Local energies of the spin-½ XXZ chain

Each site n ∈ ℤ has a spin Sₙ of length ½ (ħ = 1), and

H = Σₙ [SˣₙSˣₙ₊₁ + SʸₙSʸₙ₊₁ + 3 SᶻₙSᶻₙ₊₁].

Bound the ground-state energy per site, e, by Barta's inequality with Jastrow functions.

Bounds are rounded outwards (lower ones down, upper ones and ⟨H⟩ up), but a fraction's decimal after ≈ is rounded to the nearest. Gaps come from the printed bounds.

Turning S₁, S₃, … by π about z leaves no positive off-diagonal element. The ground state is then nonnegative, so for any ψ > 0, e is an average of the local energy Hψ/ψ per site over configurations, and at least its minimum.

For ψ = 1 the local energy is 0.75 on the repeated pattern ↑, −1.25 on ↑↓, −7/12 on ↑↑↓ and −0.25 on ↑↑↑↓, and a search of all patterns finds nothing lower than −1.25.

For ψ = Πₙ u^(2 SᶻₙSᶻₙ₊₁), lowering Sᶻₙ and raising Sᶻₙ₊₁ multiplies ψ by u^(−2Sᶻₙ₋₁ + 2Sᶻₙ₊₂) (with the values before the move).

pattern | local energy | at u = 4/7
↑ | 0.75 | 0.7500
↑↓ | −0.75 − 0.5u² | −0.9133
↑↑↓ | −7/12 | −0.5833
↑↑↑↓ | −0.25 | −0.2500
↑↑↓↓ | −0.25u⁻² | −0.7656

Each piece of the local energy depends on at most four consecutive spins, so a configuration is a path through overlapping words, and the lowest is a cycle. The table shows a few, including the lowest from a search of them all, the pattern ↑↓, so e ≥ −179/196 ≈ −0.9133. In units of 1/1568, the pieces that depend on a word's last spin and on none later add up to 1176 on ↑↑↑↑, −1176 on ↑↑↑↓, −1960 on ↑↑↓↑, −1225 on ↑↑↓↓, 392 on ↑↓↑↑, −1432 on ↑↓↑↓, −1176 on ↑↓↓↑, 1176 on ↑↓↓↓, 1176 on ↓↑↑↑, −1176 on ↓↑↑↓, −1432 on ↓↑↓↑, 392 on ↓↑↓↓, −1225 on ↓↓↑↑, −1960 on ↓↓↑↓, −1176 on ↓↓↓↑, 1176 on ↓↓↓↓. With V equal to −272 on ↑↑↑, −528 on ↑↑↓, 0 on ↑↓↑, −272 on ↑↓↓, −272 on ↓↑↑, 0 on ↓↑↓, −528 on ↓↓↑, −272 on ↓↓↓, adding V(word without its first spin) − V(word without its last) brings each to −1432 or more.

For ψ = Πₙ u^(2 SᶻₙSᶻₙ₊₁) v^(2 SᶻₙSᶻₙ₊₂), lowering Sᶻₙ and raising Sᶻₙ₊₁ multiplies ψ by u^(−2Sᶻₙ₋₁ + 2Sᶻₙ₊₂) v^(−2Sᶻₙ₋₂ + 2Sᶻₙ₋₁ − 2Sᶻₙ₊₂ + 2Sᶻₙ₊₃).

pattern | local energy | at u = 22/25, v = 9/7
↑ | 0.75 | 0.7500
↑↓ | −0.75 − 0.5u²v⁻⁴ | −0.8917
↑↑↓ | −0.25 − (1/3)v² | −0.8010
↑↑↑↓ | −0.25 | −0.2500
↑↑↓↓ | −0.25u⁻²v⁴ | −0.8822

With words of six spins, the search finds no cycle below the pattern ↑↓, so e ≥ −0.8917.

For ψ = Πₙ u^(2 SᶻₙSᶻₙ₊₁) v^(2 SᶻₙSᶻₙ₊₂) w^(2 SᶻₙSᶻₙ₊₃), lowering Sᶻₙ and raising Sᶻₙ₊₁ multiplies ψ by u^(−2Sᶻₙ₋₁ + 2Sᶻₙ₊₂) v^(−2Sᶻₙ₋₂ + 2Sᶻₙ₋₁ − 2Sᶻₙ₊₂ + 2Sᶻₙ₊₃) w^(−2Sᶻₙ₋₃ + 2Sᶻₙ₋₂ − 2Sᶻₙ₊₃ + 2Sᶻₙ₊₄).

pattern | local energy | at u = 1/3, v = 7/9, w = 9/10
↑ | 0.75 | 0.7500
↑↓ | −0.75 − 0.5u²v⁻⁴w⁴ | −0.849604
↑↑↓ | −0.25 − (1/3)v²w⁻⁴ | −0.5573
↑↑↑↓ | −0.25w² | −0.2025
↑↑↓↓ | −0.25u⁻²v⁴ | −0.8234
↑↑↑↓↓↓ | 0.25 − (1/6)u⁻²w⁴ | −0.7342
↑↑↓↓↑↓ | −5/12 − (1/12)(u⁻²v⁴w⁻⁴ + u²w⁻⁴) | −0.8491

With words of eight spins, the search finds no cycle below the pattern ↑↓, so e ≥ −0.8497.

A matrix-product state of bond dimension 32 gives e ≤ −0.8310. Each row below optimizes one factor for every product of z components of its type and of even degree. The factors printed above were simplified, so a row of the same type can do better. A gap is the distance to −0.8310 as a fraction of |e| ≈ 0.8310.

products | factors | e ≥ | gap | some lowest patterns | ⟨H⟩ in ψ | time
pairs, distance ≤ 1 | 1 | −0.891 | 7.2% | ↑↓, ↑↑↓↓ | −0.688 | 0.01 s
pairs, distance ≤ 2 | 2 | −0.891 | 7.2% | ↑↓, ↑↑↓↓ | −0.393 | 0.01 s
pairs, distance ≤ 3 | 3 | −0.8493 | 2.2% | ↑↓, ↑↑↓↓, ↑↑↑↓↓↓ | −0.762 | 0.02 s
pairs, distance ≤ 4 | 4 | −0.8493 | 2.2% | ↑↓, ↑↑↓↓, ↑↑↑↓↓↓ | −0.755 | 0.01 s
pairs, distance ≤ 5 | 5 | −0.844 | 1.6% | ↑↓, ↑↑↓↓↑↓, ↑↑↑↑↓↓↓↓ | −0.765 | 0.03 s
pairs, distance ≤ 6 | 6 | −0.844 | 1.6% | ↑↓, ↑↑↑↑↓↓↓↓, ↑↑↓↑↓↑↓↓ | not computed | 0.08 s
degree ≤ 4, distance ≤ 5 | 15 | −0.8381 | 0.85% | ↑↓, ↑↑↓↓, ↑↑↓↑↓↓ | 0.750 | 0.1 s
degree ≤ 4, distance ≤ 6 | 26 | −0.8381 | 0.85% | ↑↓, ↑↑↓, ↑↑↓↓ | not computed | 0.6 s

So local energies and that state give −0.8381 ≤ e ≤ −0.8310. The lower bound comes from the optimized factors of the row “degree ≤ 4, distance ≤ 5”, by a separate certificate that is not printed. For comparison, locally translation-invariant density matrices on seven spins give e ≥ −0.8381 (0.1 s).